Is there a bond in the 1sσ state of an electron and the charges 1 and 1/3?

An electron in ℝ³ has H = −½Δ − 1/r_A − 1/(3r_B) in atomic units, with A and B fixed R apart. In ξ = (r_A+r_B)/R and η = (r_B−r_A)/R, the level that becomes 1s in the united atom, 1sσ, has axial angular momentum m = 0, no node in ξ and no node in η. With its energy E(R), does W = E + 1/(3R) have a well, or dip under its limit at infinite R?

Bounds are rounded outwards (lower ones down, upper ones up), with the well's depth and R²E rounded down, distances after "good to" up, and chords' coefficients to the nearest. The percentage comes from the printed numbers.

At large R, 1sσ becomes A's n = 1 parabolic state with n₁ = 0, n₂ = 0, at −1/2. There W ≈ −1/2 − 1/(4R⁴) (uncertified), which attracts at long range through the induced dipole.

With E = −2p²/R², 2r_Ar_B(H−E) is the sum of X = −∂(ξ²−1)∂ + p²(ξ²−1) − (4/3)Rξ on ξ > 1 and Y = −∂(1−η²)∂ + p²(1−η²) − (2/3)Rη on |η| < 1. X's lowest eigenvalue α and Y's lowest β grow with p and cancel at the level, so 1sσ lies above a trial energy exactly when α + β > 0 there. On Laguerre and Legendre series, X and Y are diagonal plus a sum of squares. Dropping the squares beyond a cut gives exact floors under α and β, and zeroing the coefficients beyond it gives ceilings.
An uncertified scan of the curve suggests three distances, and their energies the trial value W = −0.5024, where p² = (1/6)R + 0.2512R²:
R = 2, p² ≈ 1.3381: α ≥ −0.510 and β ≥ 0.519, so α + β ≥ 0.009.
R = 2.5, p² ≈ 1.9867: α ≤ −0.70148 and β ≤ 0.70124, so α + β ≤ −0.00024.
R = 3, p² ≈ 2.7608: α ≥ −0.8857 and β ≥ 0.8860, so α + β ≥ 0.0003.
So W is under −0.5024 at 2.5 but above it at 2 and 3, and has a minimum between. Shorter cuts at N Laguerre and L Legendre terms show how many that takes:
N | L | W(2) ≥ | W(2.5) ≤ | W(3) ≥ | well? | time
2 | 2 | −0.93012 | −0.47398 | −1.12578 | undecided | 4 ms
2 | 4 | −0.50143 | −0.50232 | −0.51077 | undecided | 4 ms
2 | 6 | −0.49990 | −0.50243 | −0.50241 | yes | 4 ms
3 | 6 | −0.49980 | −0.50245 | −0.50235 | yes | 4 ms
4 | 8 | −0.49980 | −0.50245 | −0.50233 | yes | 4 ms

Closer triples narrow it. W(2.7) is at least 1.2×10⁻⁵ under W(2.6) and 3.9×10⁻⁵ under W(2.8). W(2.66) is at least 2.2×10⁻⁶ under W(2.64) and 5.3×10⁻⁸ under W(2.68). W(2.67) is at least 5.4×10⁻⁹ under W(2.668) and 1.7×10⁻⁸ under W(2.672). So a minimum lies within 0.002 of 2.67, where W ≤ −0.502549.

Here are more enclosures along 1sσ. The kinetic energy T, and W's slope, which the virial theorem gives as −(W+T)/R from unrounded values, are uncertified.
R | E | W + 1/2 | T | slope
1.6 | [−0.6992, −0.6991] | [0.0091, 0.0093] | 0.551 | −0.038
2.1 | [−0.65952, −0.65951] | [−0.00079, −0.00077] | 0.518 | −0.0083
2.7 | [−0.62601, −0.62600] | [−0.00256, −0.00254] | 0.502 | 0.00017
3.3 | [−0.60297, −0.60296] | [−0.00196, −0.00194] | 0.498 | 0.0013
4.3 | [−0.57841, −0.57840] | [−0.00090, −0.00088] | 0.498 | 0.00075
6.7 | [−0.54990, −0.54989] | [−0.00015, −0.00013] | 0.500 | 9.1×10⁻⁵
10 | [−0.53336, −0.53335] | [−0.00003, −0.00001] | 0.500 | 1×10⁻⁵

To cover the gaps between these points, note that the product RE falls as R grows, with slope −T. So a floor under E at R keeps W ≥ −0.505 inwards as far as (RE + 1/3)/(−0.505):
E(10) ≥ −0.5334 gives RW ≥ −5.334 + 1/3, good to 9.903.
E(9.903) ≥ −0.5337 gives RW ≥ −5.2852311 + 1/3, good to 9.806.
E(9.806) ≥ −0.5341 gives RW ≥ −5.2373846 + 1/3, good to 9.711.
E(9.711) ≥ −0.5344 gives RW ≥ −5.1895584 + 1/3, good to 9.617.
E(9.617) ≥ −0.5347 gives RW ≥ −5.1422099 + 1/3, good to 9.523.
E(9.523) ≥ −0.5351 gives RW ≥ −5.0957573 + 1/3, good to 9.431.
E(9.431) ≥ −0.5354 gives RW ≥ −5.0493574 + 1/3, good to 9.339.
E(9.339) ≥ −0.5358 gives RW ≥ −5.0038362 + 1/3, good to 9.249.
E(9.249) ≥ −0.5361 gives RW ≥ −4.9583889 + 1/3, good to 9.159.
E(9.159) ≥ −0.5365 gives RW ≥ −4.9138035 + 1/3, good to 9.071.
In all, 249 steps reach 0, the shortest 0.012 long at R = 2.74. W ≥ −0.503 takes 632 steps (1.8 s).

As the lowest level of its symmetry, 1sσ also has a concave R²E, since in lengths scaled by R it is the minimum of expectation values that are linear in R. So its chords are floors. W ≥ −0.503 takes 28 chords, among them (coefficients rounded)
2.4 to 2.5: R²E from −3.6931 to −3.9737, so W ≥ 3.0413/R² − 2.47267/R ≥ −0.50259
2.5 to 2.6: R²E from −3.9737 to −4.2639, so W ≥ 3.2813/R² − 2.56867/R ≥ −0.50271
2.6 to 2.7: R²E from −4.2639 to −4.5636, so W ≥ 3.5283/R² − 2.66367/R ≥ −0.50273
2.7 to 2.8: R²E from −4.5636 to −4.873, so W ≥ 3.7902/R² − 2.76067/R ≥ −0.50270
2.8 to 2.9: R²E from −4.873 to −5.1922, so W ≥ 4.0646/R² − 2.85867/R ≥ −0.50264
The closer floor −0.502556 takes 44 chords.

So the least W for R ≤ 10 is in [−0.502556, −0.502549], a gap of 0.28% of the depth 0.00254 that comes next. 1sσ is bound by at least 0.00254 hartree (0.069 eV) against −1/2. Multiplying both charges by t, at R/t, multiplies E by t² and the repulsion by t³, so it stays bound for t < 1 + 0.00254×2.67/(1/3), which is at least 1.020.